A Landau-level droplet of nine spin-polarized fermions at L = 62 with V₁ and V₃ repulsion: bounds from smaller clusters

Nine spin-polarized fermions in the plane are restricted to one Landau level, with orbitals of angular momentum 0, 1, 2, … and total angular momentum L = 62, which leaves 1,549 states. A pair of relative angular momentum m (odd) has the energy V_m = 1 at m = 1, 0.5 at m = 3 and 0 beyond. Bound the least interaction energy E.

Bounds are rounded outwards (lower ones down, upper ones up), the certificate's constant down, and the first term of each S(x) up. Gaps come from the printed numbers.

The energy is Σ V_m n_m, where n_m ≥ 0 is the mean number of pairs with that m, so conditions on the n_m bound it from below. The m of the 36 pairs sum to 9/2 times the part of L that isn't in the centre of mass, so Σ m n_m ≤ 9·62/2 = 279, a mean m ≤ 31/4. That allows n₅ = 36, so it gives only E ≥ 0.

The guiding-centre structure factor at wave number √x is a mean square. Averaged over directions, that says S(x) = 4.5 exp(x/2) + Σ n_m L_m(x) ≥ 0, with Laguerre's L_m. With the first term rounded up, that optimum has S(0.7) ≈ 6.39 + 36·(−0.573) ≈ −14.2. Imposing it at 19 points up to x = 5 gives 5.39, at n₁ ≈ 4.30, n₃ ≈ 2.19, n₅ ≈ 17.75, n₉ ≈ 1.65, n₁₁ ≈ 1.22 and n₁₇ ≈ 8.89 (rounded afterwards). The rounded certificate is V_m ≥ 0.7625 − 0.0531 m + 0.835 L_m(0.5) + 0.109 L_m(1) + 0.0178 L_m(4) + 0.0186 L_m(5) for m = 1, 3, …, 61, so E ≥ 36·0.7625 − 0.0531·279 − 0.835·5.78 − 0.109·7.42 − 0.0178·33.26 − 0.0186·54.83 ≥ 5.38. The unrounded certificate, which isn't printed, proves the stronger 5.39.

Clusters give another bound. Let e_k(M) be the least energy of k particles with angular momentum M. Any k of the nine have the same energy per pair as the whole, and a mean internal M ≤ 62(k − 1)/8, so the lower convex hull of e_k over all M ≤ 62 bounds that energy. Only M near the mean are listed, but the hull also takes in the others, bounded by diagonalization or by the hull for k − 1.
k = 3, mean M ≤ 31/2: the bound on e₃(15) is already 0, so there is no gain.
k = 4, mean M ≤ 93/4: for M = 19 to 28, e₄ ≥ 0.9021, 0.8592, 0.8592, 0.3893, 0.3893, 0.3893, 0.3893, 0.1125, 0.1125, 0.1092. The hull rests on M = 22 and 26, so E ≥ (36/6)·[(11/16)·0.3893 + (5/16)·0.1125] ≥ 1.81.
k = 5, mean M ≤ 31: for M = 26 to 36, e₅ ≥ 1.9569, 1.8348, 1.5963, 1.5963, 1.3372, 1.3372, 1.1421, 1.1247, 0.9767, 0.7646, 0.7646. The hull rests on M = 30 and 35, so E ≥ (36/10)·[(4/5)·1.3372 + (1/5)·0.7646] ≥ 4.40.

From above, the best single configuration, in the orbitals 0, 2, 3, 7, 8, 9, 10, 11, 12, has n₁, n₃, …, n₁₅ ≈ 6.57, 5.35, 6.05, 3.77, 3.37, 2.88, 1.96, 1.68 and, from all its unrounded n_m, E ≤ 9.24. Diagonalization gives 5.24, 5.77, 6.93, 4.30, 3.09, 2.56, 2.11, 1.80 and E ≤ 8.13.
bound | largest matrix | E ≥ | gap/8.13 | time
pairs | 1 | 0.00 | 100% | –
pairs and S(x) | 1 | 5.39 | 34% | 80 ms
k = 3 | 33 | 0.00 | 100% | 20 ms
k = 4 | 150 | 1.81 | 78% | 50 ms
k = 5 | 918 | 4.40 | 46% | 0.8 s

For L = 59 to 64, the best of these methods, rerun at each L, put E in [6.22, 8.75], [5.94, 8.56], [5.65, 8.38], [5.39, 8.13], [5.15, 7.95], [4.91, 7.83].